Free energy of the spin-½ Ising ferromagnet in a tilted field on the medial trellis lattice with two types of bond at T = 3

The infinite medial trellis lattice has sites A to E in each cell (x,y). With a bare letter meaning cell 0, the bonds of type 1 are the translates of A–B, A–B(1,0), A–D(1,−1), A–E(0,−1), B–C, B–C(−1,0), C–D and C–E; those of type 2 are the translates of D–E and D–E(−1,0). Each site has Pauli matrices X, Y, Z, and H is the sum of −ZᵢZⱼ over bonds of type 1, −(1/4) ZᵢZⱼ over bonds of type 2 and −2 Xᵢ − 2 Zᵢ over sites. Bound f = −T ln tr e^(−H/T) per site.

Bounds are rounded outwards (lower ones down, upper ones up). Gaps and their scale Δ come from the printed numbers, and Δ is rounded up.

Cover the lattice with copies of a tile of N sites. The product of their Gibbs states gives Nf ≤ −T ln tr e^(−H_tile/T) + ⟨cut bonds⟩ (Gibbs–Bogoliubov). For a lower bound, put bonds related by H's symmetries in one class, and divide each coupling in the tile by the share of its class that the tiles keep. H is then the mean of that tiling's symmetric images, and as f is concave in H, Nf is at least the scaled tile's free energy.

The tile 1 = A, 2 = B, 3 = C, 4 = D, 5 = E has the trace e^(5.64) + e^(3.38) + e^(3.26) + e^(3.16) + e^(2.89) + … ≈ 417.8, and the cut bonds add −2.008, so f ≤ −4.0226. Scaling 1–2, 2–3, 3–4, 3–5, 4–5 by 2 makes the trace e^(6.81) + e^(4.03) + e^(3.72) + e^(3.60) + e^(3.08) + … ≈ 1105, so f ≥ −4.2046.

These are the bounds from the tiles found to keep the most squared coupling, with times that leave out that search.
N | bonds kept | f ≥ | f ≤ | time
5 | 5 of 10 | −4.2046 | −4.0226 | 0.02 s
10 | 14 of 20 | −4.1895 | −4.1019 | 2 s

Now order the sites by y, then x, then letter. Give each a shield, a few earlier sites, and let h be its bonds to earlier sites plus its field. By strong subadditivity, f is at least the mean over sites of ⟨h⟩ − T[S(site and shield) − S(shield)]. Each term alone is at least −T ln λmax(R), where R is e^(−h/T) traced over the site.
A has the earlier neighbours D(1,−1), E(0,−1), and R has eigenvalues 2.461, 2.957 (×2), 4.665. Its shield then grows by A(−1,0).
B has the earlier neighbours A, C(−1,0), A(−1,0), and R has eigenvalues 2.582 (×4), 3.627 (×3), 6.186.
C has the earlier neighbour B, and R has eigenvalues 2.582, 3.627. Its shield then grows by A, E(−1,0).
D has the earlier neighbours C, E(−1,0), and R has eigenvalues 2.529, 2.651, 3.428, 3.848. Its shield then grows by D(−1,0).
E has the earlier neighbours D, C, and R has eigenvalues 2.529, 2.651, 3.428, 3.848. Its shield then grows by E(−1,0).
So −(3/5) ln(4.665 × 6.186 × 3.627 × 3.848 × 3.848) gives f ≥ −4.41. The Markov entropy decomposition instead minimizes that mean over density matrices that agree wherever their images under H's symmetries overlap, with shields grown to k sites. Its gap to the best tiling's f ≤ −4.1019 is given relative to Δ = 2.09, the most that the best lower bound lets f lie below −T ln 2.
k | unknown averages | f ≥ | gap/Δ | time
1 | 146 | −4.1707 | 3.3% | 0.3 s
2 | 146 | −4.1672 | 3.1% | 0.2 s
3 | 451 | −4.1665 | 3.1% | 0.6 s

These are some uncertified averages in the density matrices that attain those bounds.
average | k = 1 | k = 2 | k = 3
⟨ZZ⟩ on A, B | 0.806 | 0.804 | 0.804
⟨ZZ⟩ on A, D(1,−1) | 0.735 | 0.740 | 0.741
⟨ZZ⟩ on D, E | 0.675 | 0.677 | 0.672
⟨X⟩ on A | 0.334 | 0.335 | 0.335
⟨Z⟩ on A | 0.876 | 0.883 | 0.884
⟨X⟩ on B | 0.331 | 0.330 | 0.330
⟨Z⟩ on B | 0.881 | 0.890 | 0.891
⟨X⟩ on D | 0.396 | 0.395 | 0.395
⟨Z⟩ on D | 0.810 | 0.813 | 0.814

For comparison, the high-temperature series −T ln 2 − (77/16)T⁻¹ − (69/10)T⁻² − (78847/7680)T⁻³ is no bound. It is set beside the bounds on f here.
T | k = 2 ≥ | tiles ≤ | series
12 | −8.785 | −8.750 | −8.773
6 | −5.193 | −5.128 | −5.200
3 | −4.168 | −4.101 | −4.831
3/2 | −4.075 | −4.040 | −10.357
3/4 | −4.074 | −4.042 | −43.539